Handy–Bessis bounds for the well x⁸ + 0.1x⁶ + 0.1x⁴

A particle on the whole line has H = p² + V, with V = x⁸ + 0.1x⁶ + 0.1x⁴ and ħ = 2m = 1. Bound the lowest level, E₀.

Bounds, including derived ones, are rounded outwards (lower ones down, upper ones up). Widths come from the printed numbers.

The lowest state has no node, so μₜ = ∫xᵗψ dx are the moments of a positive measure. For a test function h, (H − E)h = R with
  R = −h″ + (x⁸ + 0.1x⁶ + 0.1x⁴ − E)h.
At E = E₀, ∫Rψ dx = 0. Taking h = xᵗ for even t gives
  μₜ₊₈ + 0.1μₜ₊₆ + 0.1μₜ₊₄ − Eμₜ − t(t − 1)μₜ₋₂ = 0
With μ₀ = 1, in terms of E, μ₂, μ₄ and μ₆,
  μ₈ = E − 0.1μ₄ − 0.1μ₆
  μ₁₀ = 2 − 0.1E + Eμ₂ + 0.01μ₄ − 0.09μ₆
  μ₁₂ = −0.2 − 0.09E + 12μ₂ − 0.1Eμ₂ + 0.009μ₄ + Eμ₄ + 0.019μ₆
  μ₁₄ = (−1800 + 190E − 12000μ₂ − 900Eμ₂ + 299981μ₄ − 1000Eμ₄ + 71μ₆ + 10000Eμ₆)/10000
  μ₁₆ = (3800 + 710E + 100000E² − 108000μ₂ + 1900Eμ₂ − 300071μ₄ − 19000Eμ₄ + 5599739μ₆ − 20000Eμ₆)/100000

Their Hankel matrix must be positive. For instance,
  μ₄μ₈ − μ₆² = Eμ₄ − 0.1μ₄² − 0.1μ₄μ₆ − μ₆² ≥ 0
  μ₆μ₁₀ − μ₈² = −E² + 0.2Eμ₄ + 2μ₆ + 0.1Eμ₆ + Eμ₂μ₆ − 0.01μ₄² − 0.01μ₄μ₆ − 0.1μ₆² ≥ 0
Where that fails, some h has R > 0, which the integral above forbids at E₀. At E = 0.9,
  h = x⁴ − 7x² + 13
  h″ = 12x² − 14
  R = x¹² − 6.9x¹⁰ + 12.4x⁸ + 0.6x⁶ + 0.4x⁴ − 5.7x² + 2.3
R is positive, with minimum 0.19 at x ≈ ±0.724. As h > 0 too, the local energy E + R/h exceeds E, and E₀ > 0.9 (Barta).
At E = 1.14,
  h = x⁶ + 3x⁴ − 37x² + 64
  h″ = 30x⁴ + 36x² − 74
  R = x¹⁴ + 3.1x¹² − 36.6x¹⁰ + 60.6x⁸ + 1.56x⁶ − 27.02x⁴ + 6.18x² + 1.04
R is positive, with minimum 0.27 at x ≈ ±0.709. Also h > 0, so E₀ > 1.14.
At E = 1.7,
  h = x⁶ − 14x⁴ + 70x² − 85
  h″ = 30x⁴ − 168x² + 140
  R = x¹⁴ − 13.9x¹² + 68.7x¹⁰ − 79.4x⁸ − 3.2x⁶ − 14.7x⁴ + 49x² + 4.5
R is positive, with minimum 3.8 at x ≈ ±1.14. Here h changes sign at x ≈ ±1.32. Kept only where h < 0, so that hR < 0, the test function is a trial state of energy below E, so E₀ < 1.7.
At E = 1.36,
  h = x⁸ − 6x⁶ − 10x⁴ + 118x² − 176
  h″ = 56x⁶ − 180x⁴ − 120x² + 236
  R = x¹⁶ − 5.9x¹⁴ − 10.5x¹² + 116.4x¹⁰ − 166.56x⁸ − 53.64x⁶ + 176x⁴ − 40.48x² + 3.36
R is positive, with minimum 0.91 at x ≈ ±0.354. Here h changes sign at x ≈ ±1.55, so E₀ < 1.36.
The table has the best bounds found as more moments are used, each with an exactly checked h. Diagonalization guides the search for E. The interval's width is relative to the first excitation energy, E₁ − E₀ ≈ 3.62.

moments up to | largest parity block | E₀ | width | seconds
x⁸ | 3 | ≥ −0.1 | — | 0.01
x¹⁰ | 3 | ≥ −0.1 | — | 0.01
x¹² | 4 | ≥ 0.98 | — | 0.02
x¹⁴ | 4 | [1.17, 1.56] | 0.11 | 0.02
x¹⁶ | 5 | [1.17, 1.33] | 0.044 | 0.02
x²⁰ | 6 | [1.253, 1.293] | 0.011 | 0.03
x²⁴ | 7 | [1.256, 1.2647] | 0.0024 | 0.03
x²⁸ | 8 | [1.26335, 1.2647] | 3.7×10⁻⁴ | 0.04
x³² | 9 | [1.26344, 1.26366] | 6.1×10⁻⁵ | 0.05
x⁴⁰ | 11 | [1.2635896, 1.2635933] | 1.0×10⁻⁶ | 0.08

Any positive factor may multiply both the measure and the test function, which changes the recursion. With moments up to x¹⁴, and factors scaled to the diagonalized state's size:

factor | E₀ | width
exp(−0.4x²) | [1.14, 1.64] | 0.14
exp(−x²) | [0.95, 1.37] | 0.12
exp(−2x²) | [1.12, 1.57] | 0.12
exp(−0.3x⁴) | [0.93, 1.39] | 0.13
exp(−0.7x⁴) | [−65.9, 1.45] | 19
exp(−2x⁴) | ≤ 2.2 | —

None of these factors narrows the interval.

Perturbation theory about the oscillator 4x², whose lowest state is exp(−x²), multiplies that state by 1 + h₁ + h₂ + …, with
  h₁ = (2103x² − 1158x⁴ − 592x⁶ − 240x⁸)/7680
  h₂ = (3328261020x² + 2270437785x⁴ + 1048792500x⁶ + 492856140x⁸ + 189161952x¹⁰ + 69083840x¹² + 14553600x¹⁴ + 2016000x¹⁶)/4128768000
Its partial sums, of the terms as rounded, compare with the best bounds on E₀ as follows.

order | energy term | sum | (sum − nearer bound)/(E₁ − E₀)
0 and 1 | 1859/1280 ≈ 1.452 | 1.452 | 0.052
2 | ≈ −1.612 | −0.160 | −0.39
3 | ≈ 43.030 | 42.870 | 11

Let E* be the lowest level for odd states. With test functions x h,
  R = −h″ − 2x⁻¹h′ + (x⁸ + 0.1x⁶ + 0.1x⁴ − E)h
  μₜ₊₈ + 0.1μₜ₊₆ + 0.1μₜ₊₄ − Eμₜ − t(t + 1)μₜ₋₂ = 0
  μ₈ = E − 0.1μ₄ − 0.1μ₆
  μ₁₀ = 6 − 0.1E + Eμ₂ + 0.01μ₄ − 0.09μ₆
  μ₁₂ = −0.6 − 0.09E + 20μ₂ − 0.1Eμ₂ + 0.009μ₄ + Eμ₄ + 0.019μ₆
At E = 4.7,
  h = x¹⁰ − 12x⁸ + 30x⁶ + 150x⁴ − 810x² + 1027
  h′ = 10x⁹ − 96x⁷ + 180x⁵ + 600x³ − 1620x
  h″ = 90x⁸ − 672x⁶ + 900x⁴ + 1800x² − 1620
  R = x¹⁸ − 11.9x¹⁶ + 28.9x¹⁴ + 151.8x¹² − 796.7x¹⁰ + 907.4x⁸ + 744.7x⁶ − 1862.3x⁴ + 807x² + 33.1
R is positive, with minimum 2.9 at x ≈ ±1.01. Also h > 0, so E* > 4.7.
At E = 5,
  h = x⁸ − 3x⁶ − 23x⁴ + 118.8x² − 147.4
  h′ = 8x⁷ − 18x⁵ − 92x³ + 237.6x
  h″ = 56x⁶ − 90x⁴ − 276x² + 237.6
  R = x¹⁶ − 2.9x¹⁴ − 23.2x¹² + 116.2x¹⁰ − 142.82x⁸ − 59.86x⁶ + 226.26x⁴ − 134x² + 24.2
R is positive, with minimum 0.33 at x ≈ ±0.658. Here h changes sign at x ≈ ±1.65, so E* < 5.
Moments up to x⁴⁰ put E* in [4.8799480, 4.879962], and E* − E₀ in [3.6163547, 3.6163724].